7 repelling beads joined by 11 springs

Classical beads a to g move in a plane. Each of the springs ab, ac, bc, be, bg, cd, ce, de, ef, eg, fg has the energy r²/2, and each of the 21 pairs of beads adds −ln r, r being their distance. Springs can cross. Enclose the lowest energy E₀.

Bounds are rounded outwards (lower ones down, upper ones up), the best c down, and energies in other dimensions up. Gaps come from the printed bounds.

For any w > 0, −ln r ≥ m(w) − wr²/2 with m = (1 + ln w)/2, and equality at w = 1/r². Giving each pair a weight w leaves Σ m(w) plus a quadratic form in the positions, with the matrix Ω = L − L(w), where L is the springs' graph Laplacian and L(w) that of the weights. So Ω ⪰ 0 proves E₀ ≥ Σ m(w).

Equal weights. The degrees are 2, 4, 4, 2, 5, 2, 3, and det(λ − L) = λ(λ⁶ − 22λ⁵ + 192λ⁴ − 844λ³ + 1953λ² − 2236λ + 987). Its lowest nonzero root, 1.2595, must cover the eigenvalue 7w of L(w), so w = 0.1799 (rounded down) and E₀ ≥ −7.52.

Paths. There are 11, 9, 1 pairs at graph distances D = 1, 2, 3. Try w = c/D². By Cauchy–Schwarz a pair's r² is at most D times the sum of r² along a shortest path, so it loads each spring there by c/D, shared equally among such paths. The loads, divided by c, are
ef: 1 + (5/2)/2 + (2/3)/3 = 2.4722
de: 1 + (5/2)/2 = 2.25
bg ce: 1 + 2/2 + (1/3)/3 = 2.1111
ab: 1 + (3/2)/2 + (2/3)/3 = 1.9722
ac be: 1 + (3/2)/2 + (1/3)/3 = 1.8611
cd eg: 1 + (3/2)/2 = 1.75
bc: 1 + 1/2 = 1.5
fg: 1 + (1/2)/2 + (1/3)/3 = 1.3611
Loads up to 1 keep Ω ⪰ 0, so c ≈ 0.4045. The unrounded c gives m ≈ 0.0474, −0.6457, −1.0512 and E₀ ≥ −6.35. Testing Ω directly allows c = 0.501, for −4.10.

Free weights. E is convex in the Gram matrix of the beads, so its minimum in 6 dimensions is easy to find, and its unrounded distances give the best w, here rounded down.
pairs | D | r | w | m
ab | 1 | 1.438 | 0.483 | 0.13613
ac | 1 | 1.365 | 0.536 | 0.18819
bc | 1 | 1.144 | 0.764 | 0.36541
be | 1 | 1.283 | 0.607 | 0.25039
bg | 1 | 1.553 | 0.414 | 0.05906
cd | 1 | 1.322 | 0.572 | 0.22069
ce | 1 | 1.438 | 0.483 | 0.13613
de | 1 | 1.549 | 0.417 | 0.06267
ef | 1 | 1.658 | 0.363 | −0.00668
eg | 1 | 1.209 | 0.684 | 0.31010
fg | 1 | 1.129 | 0.783 | 0.37769
ad | 2 | 2.662 | 0.141 | −0.47950
ae | 2 | 2.515 | 0.158 | −0.42258
ag | 2 | 2.989 | 0.111 | −0.59911
bd | 2 | 2.202 | 0.206 | −0.28994
bf | 2 | 2.554 | 0.153 | −0.43866
cf | 2 | 3.083 | 0.105 | −0.62690
cg | 2 | 2.364 | 0.178 | −0.36299
df | 2 | 2.997 | 0.111 | −0.59911
dg | 2 | 2.757 | 0.131 | −0.51628
af | 3 | 3.976 | 0.0632 | −0.88073
Ω has the diagonal 0.508, 1.373, 1.362, 0.422, 2.288, 0.422, 0.699, and exact elimination finds only the positive pivots 0.508, 0.847, 0.345, 0.238, 0.01, 0.009. So E₀ ≥ −3.117. Weights of 14 digits (<0.01 s) give −3.097893, and with the best of 150 descents in 2D,
−3.097893 ≤ E₀ ≤ −3.097892.

Relative to the spring energy, which the virial theorem fixes at 10.5, the gap is 42% with equal weights, 31% with paths, 9.5% with the best c and under 0.0001% with free weights. The relaxed optimum spans 2 dimensions (numerically), with Σx² = 10.6, 4.03 along its principal axes. In 1D the best found is −0.547.